A particle in a polyiamond of 21 triangles

·· ·· ▼A ▲B ▼C ▲D ▼E ··
·· ·· ·· ▼F ▲G ▼H ·· ··
▼I ▲J ▼K ▲L ▼M ▲N ▼O ▲P
▲Q ▼R ▲S ▼T ·· ▼U ·· ··

These equilateral triangles of side 1 are joined along their common edges. Bound the lowest eigenvalue λ₁ of the continuum −∇² with hard walls. How much must be known about the higher levels?

Bounds are rounded outwards (lower ones down, upper ones up), and the tabulated levels μ are rounded down and Ritz values up. Gaps come from the printed bounds.

The area is 21√3/4, so Faber–Krahn gives λ₁ ≥ 1.998. Along the three lattice directions, chord lengths ℓ are at most (4, 4, 4) in M; (4, 4, 2) in G, L and N; (4, 3, 2) in B and D. Each chord costs at least π²/ℓ², |∇ψ|² is 2/3 of the three squared derivatives' sum, and no triangle, listed or not, has a smaller Σ1/ℓ² than the first, so λ₁ ≥ (2π²/3)(1/16 + 1/16 + 1/16) ≥ 1.233.

Crouzeix–Raviart functions are linear on each triangle and match only at edge midpoints. Their lowest level μ obeys μu = 16u − 4s, where s sums u over the other edges of an edge's two triangles. By Collatz–Wielandt, the largest s/u for any positive u on the 22 inner edges bounds μ from below:

edge | u | s | s/u ≤
AB | 14 | 18 + 24 = 42 | 3.000
BC | 18 | 14 + 24 + 18 = 56 | 3.112
BF | 24 | 14 + 18 + 44 = 76 | 3.167
CD | 18 | 18 + 14 + 24 = 56 | 3.112
DE | 14 | 18 + 24 = 42 | 3.000
DH | 24 | 18 + 14 + 44 = 76 | 3.167
FG | 44 | 24 + 44 + 71 = 139 | 3.160
GH | 44 | 24 + 44 + 71 = 139 | 3.160
GM | 71 | 44 + 44 + 71 + 66 = 225 | 3.170
IJ | 17 | 28 + 25 = 53 | 3.118
JK | 28 | 17 + 25 + 45 = 87 | 3.108
JR | 25 | 17 + 28 + 14 + 19 = 78 | 3.120
KL | 45 | 28 + 71 + 43 = 142 | 3.156
LM | 71 | 71 + 45 + 43 + 66 = 225 | 3.170
LT | 43 | 45 + 71 + 20 = 136 | 3.163
MN | 66 | 71 + 71 + 35 + 32 = 209 | 3.167
NO | 35 | 66 + 32 + 12 = 110 | 3.143
NU | 32 | 66 + 35 = 101 | 3.157
OP | 12 | 35 | 2.917
QR | 14 | 25 + 19 = 44 | 3.143
RS | 19 | 25 + 14 + 20 = 59 | 3.106
ST | 20 | 43 + 19 = 62 | 3.100

So μ ≥ 16 − 4×225/71 = 236/71, from GM and LM. Liu's bound 1/λ₁ ≤ 1/μ + (0.1893h)² allows for what such functions miss on triangles of side h. With h = 1 it gives λ₁ ≥ 2.970. From above, take a continuous piecewise linear ψ with these values on the lattice with h = 1/2, where dots lie on the wall:

         ·   ·   ·   ·   ·   ·   ·
           ·   5  11  11   5   ·
             ·  11  16  11   ·
               ·  12  12   ·
 ·   ·   ·   ·   ·  10   ·   ·   ·
   ·   7  13  14  11   6   2   1   ·
     ·  14  19  13   ·   2   ·   ·   ·
   ·   6  12  11   ·   ·   ·
 ·   ·   ·   ·   ·       ·

With Σψ² = 2785 and Σψψ′ = 5679 over neighbouring pairs, λ₁ ≤ 32(8355 − 5679)/(8355 + 5679) ≤ 6.102. On finer meshes, the same two methods give:

h | edges | μ | lower | upper | gap/upper | time
1/2 | 107 | 4.4876 | 4.314 | 6.091 | 29% | 10 ms
1/4 | 466 | 4.912 | 4.858 | 5.484 | 11% | 30 ms
1/8 | 1940 | 5.0688 | 5.054 | 5.288 | 4.4% | 60 ms
1/16 | 7912 | 5.129 | 5.125 | 5.218 | 1.8% | 0.5 s (also bounding λ₂ to λ₅)

The finest mesh also proves λ₂ ≥ ρ = 5.82. For a normalized trial state u of energy Λ < ρ and a field σ with div σ = −Λu, let η² = ∫|σ − ∇u|². Lehmann–Goerisch gives 1/λ₁ ≤ 1/Λ + ρη²/(Λ²(ρ − Λ)).

degree | triangles | η² | lower | upper Λ | gap/upper | time
2 | 84 | 0.153 | 4.01 | 5.29 | 24% | 20 ms
4 | 84 | 0.042 | 4.83 | 5.20 | 7.1% | 30 ms
2 | 184, graded | 0.026 | 4.96 | 5.20 | 4.6% | 20 ms
4 | 284, graded | 0.000203 | 5.1700 | 5.1719 | 0.037% | 70 ms

Keep degree 4 without grading, whose lowest Ritz values are 5.198, 5.846, 8.535 and 12.71. With n states, ρ must bound level n + 1 and exceed the n-th of these.

n | source of ρ | ρ | λ₁ ≥ | gap/5.198
1 | two equal discs (Krahn–Szegő) | 3.99 | no bound | –
1 | h = 1/2 | 5.33 | 3.93 | 24%
1 | h = 1/4 | 5.69 | 4.75 | 8.6%
1 | h = 1/16 | 5.82 | 4.83 | 7.1%
2 | h = 1/16 | 8.37 | 5.09 | 2.1%
4 | h = 1/16 | 13.5 | 5.128 | 1.3%